The lowest S° level of four bosons on a centre of charge 6: Temple's bound with correlated Gaussians

Four identical spinless bosons of unit mass and charge −1 move around a fixed charge Z = 6. In the continuum and in atomic units, H = Σᵢ(pᵢ²/2 − 6/rᵢ) + Σᵢ<ⱼ 1/rᵢⱼ. The sector S° has L = 0 and odd parity, with multiplets at E₁ ≤ E₂ ≤ …. Enclose E₁.

Bounds and ranges are rounded outwards (lower ends down, upper ends up), with c and η rounded up, and ρ − U and ρ − E₁ down. The tables' gaps and shares come from the printed numbers.

Without repulsion S° begins with 1s2p3p4p and 1s2p3d4d at −25.625. With hydrogenic orbitals of charge ζ, the repulsion in 1s2p3p4p S° is, in Slater integrals, F⁰(1s,2p) + G¹(1s,2p)/3 + F⁰(1s,3p) + G¹(1s,3p)/3 + F⁰(1s,4p) + G¹(1s,4p)/3 + F⁰(2p,3p) − F²(2p,3p)/5 − G⁰(2p,3p) + G²(2p,3p)/5 + F⁰(2p,4p) − F²(2p,4p)/5 − G⁰(2p,4p) + G²(2p,4p)/5 + F⁰(3p,4p) − F²(3p,4p)/5 − G⁰(3p,4p) + G²(3p,4p)/5 ≈ (59/243 + 112/6561 + 1783/16384 + 297/65536 + 0.06152 + 0.001844 + 0.09394 − 2022/390625 − 0.009909 + 0.002265 + 1457/26244 − 13/6561 − 560/177147 + 8.008×10⁻⁴ + 0.04749 − 0.003290 − 0.004428 + 0.001061)ζ ≤ 0.6098ζ. So E₁ ≤ (205/288)(ζ² − 12ζ) + 0.6098ζ, or −22.096 at ζ = 5.57. Temple's inequality needs a proved ρ ≤ E₂ above the trial energy U, and −25.625 falls 3.5 short of this one. Bazley's inequality 1/r₁₂ ≥ P(P r₁₂ P)⁻¹P gives solvable Hamiltonians below H, where P projects on pairs from a set of hydrogenic and compact Slater-type orbitals. All omitted orbitals of each l are lowered to the first of them (marked ≥) and feel no repulsion, so the lowest state that uses one is infinitely degenerate, and caps every bound.
orbitals | states | cap (core + omitted orbitals) | E₁ ≥ | E₂ ≥
no repulsion | – | – | −25.625 | −25.625
1s, 2p–4p, 3d–4d | 26 | P° + ≥4f, ≥4f at −23.5156 | −23.5156 | −23.5156
1s, 2p–6p, 3d–6d, 4f–5f, 5g + 2 compact | 1412 | Pᵉ + ≥7p at −22.5673 | −22.5857 | −22.5673
1s, 2p–8p, 3d–7d, 4f–5f, 5g + 2 compact | 3156 | Pᵉ + ≥9p at −22.4189 | −22.5816 | −22.4662
1s, 2p–8p, 3d–7d, 4f–5f, 5g + 5 compact | 5381 | D° + ≥8d at −22.3634 | −22.5126 | −22.4130
1s, 2p–8p, 3d–7d, 4f–5f, 5g + 9 compact | 10658 | D° + ≥8d at −22.3481 | −22.4970 | −22.3958
1s, 2p–8p, 3d–7d, 4f–5f, 5g + 25 compact | 72632 | D° + ≥8d at −22.3342 | −22.4810 | −22.3804
We take ρ = −22.3804.

Let ψ be a normalized sum of Gaussians exp(−Σ aᵢⱼ rᵢ·rⱼ) times u·(v × w), with u, v and w linear in the rᵢ, projected on S°. Put U = ⟨H⟩, R = (H − U)ψ and σ = ‖R‖. No spectrum lies between E₁ and ρ, so ⟨(H − E₁)(H − ρ)⟩ ≥ 0, which is Temple's E₁ ≥ U − σ²/(ρ − U). Gaussians lack cusps, so it can pay to discount R at high momenta. Inserting a weight 1/(H + c) > 0 replaces σ² by (ρ + c)⟨R,(H + c)⁻¹R⟩. Split H into kinetic and potential energy, T + V. In this sector H ≥ −22.481, so a dilation gives 0.94T + V ≥ −22.481/0.94. Hence H + c ≥ 0.06(T + 4) for c = 24.16 ≥ 0.06 × 4 + 22.481/0.94. As (ρ + c)/0.06 ≤ 29.7, the weighted bound is E₁ ≥ U − 29.7η/(ρ − U), for any η ≥ ⟨R,(T + 4)⁻¹R⟩. In ball arithmetic, with gaps relative to a binding energy of about 0.377:
Gaussians | U | ρ − U | σ² | Temple | η | weighted | its gap | seconds
1 | −19.59 | not positive | 373 | no bound | 2.67 | no bound | – | 0.1
8 | −22.4362 | 0.0558 | 138 | −2496 | 0.0244 | −35.5 | 3500% | 1.5
30 | −22.4633 | 0.0829 | 39.2 | −496 | 0.00220 | −23.252 | 209% | 9.8
80 | −22.46694 | 0.0865 | 18.7 | −239 | 5.03×10⁻⁴ | −22.640 | 46% | 46
200 | −22.467526 | 0.0871 | 7.75 | −111.5 | 7.25×10⁻⁵ | −22.4923 | 6.6% | 230
450 | −22.467591 | 0.0871 | 2.10 | −46.6 | 1.16×10⁻⁵ | −22.47155 | 1.1% | 1100

To get η, use 1/(T + 4) ≤ 2.61 Σ t·exp(−tT) over t = 0.1, 0.01, …. For three of the bases, here is ⟨R,exp(−tT)R⟩ with its rounded share of the sum. At all smaller t it's replaced by σ².
t | eight Gaussians | 80 Gaussians | 450 Gaussians
0.1 | 0.0129 (14%) | 3.59×10⁻⁴ (19%) | 7.94×10⁻⁶ (18%)
0.01 | 0.296 (32%) | 0.00603 (31%) | 1.52×10⁻⁴ (34%)
0.001 | 2.06 (22%) | 0.0474 (25%) | 0.00112 (25%)
10⁻⁴ | 20.6 (22%) | 0.300 (16%) | 0.00489 (11%)
10⁻⁵ | 79.5 (8.5%) | 1.21 (6.3%) | 0.0202 (4.6%)
10⁻⁶ | – | 4.62 (2.4%) | 0.0800 (1.8%)
the rest | 138 (1.6%) | 18.7 (1.1%) | 2.10 (5.3%)

The last bound loses 29.7 × 1.16×10⁻⁵/0.0871 = 0.00396, where Temple's loses 2.10/0.0871 = 24.1. Down the ladder the residual's effective kinetic energy σ²/η runs 140, 5700, 18000, 37000, 110000, 180000, against ⟨T⟩ ≈ 22.5. The earlier U lie 1.1, 1.3, 2.0, 1.3 and 0.90 times their η above the last U, whereas the bound has to allow for an error of 341η. The weighted bound first beats the comparison's −22.4810 at 450 Gaussians. With ρ = −25.625, −23.5156 or −22.5673 there would be no bound. Choosing the share of T and c afresh, the last gap would be 61% with ρ = −22.4662, 1.6% with ρ = −22.4130, 1.3% with ρ = −22.3958 and 0.94% if ρ reached −22.3690, a separate upper bound on E₂.

Thus −22.47155 ≤ E₁ ≤ −22.467591, with the lower bound from the weighted column at 450 Gaussians. Only a core of unnatural parity couples with a free boson to S°. The S° continuum starts at the lowest Pᵉ level of three bosons, which a separate calculation puts in [−22.0906, −22.0904]. So E₁ is bound by 0.3769 to 0.3812. By Eckart, at most (U − E₁)/(ρ − E₁) ≤ 0.00396/0.0911 ≤ 0.044 of ψ's weight is in other levels. Uncertified, ψ has ⟨rᵢ⟩ = 2.503, ⟨rᵢⱼ⟩ = 4.339, ⟨1/rᵢ⟩ = 1.9836 and ⟨1/rᵢⱼ⟩ = 0.4452, so ⟨V⟩ = −24 × 1.9836 + 6 × 0.4452 ≈ −44.94.

The same method at other charges:
Z | ρ without repulsion | ρ with Bazley's | Gaussians | U | η | weighted
4 | −11.3889 | −9.4467 | 450 | −9.4457650 | 6.96×10⁻⁶ | no bound
10 | −71.181 | −65.421 | 450 | −65.592875 | 2.50×10⁻⁵ | −65.6042
18 | −230.625 | −219.835 | 450 | −220.174427 | 5.36×10⁻⁵ | −220.2191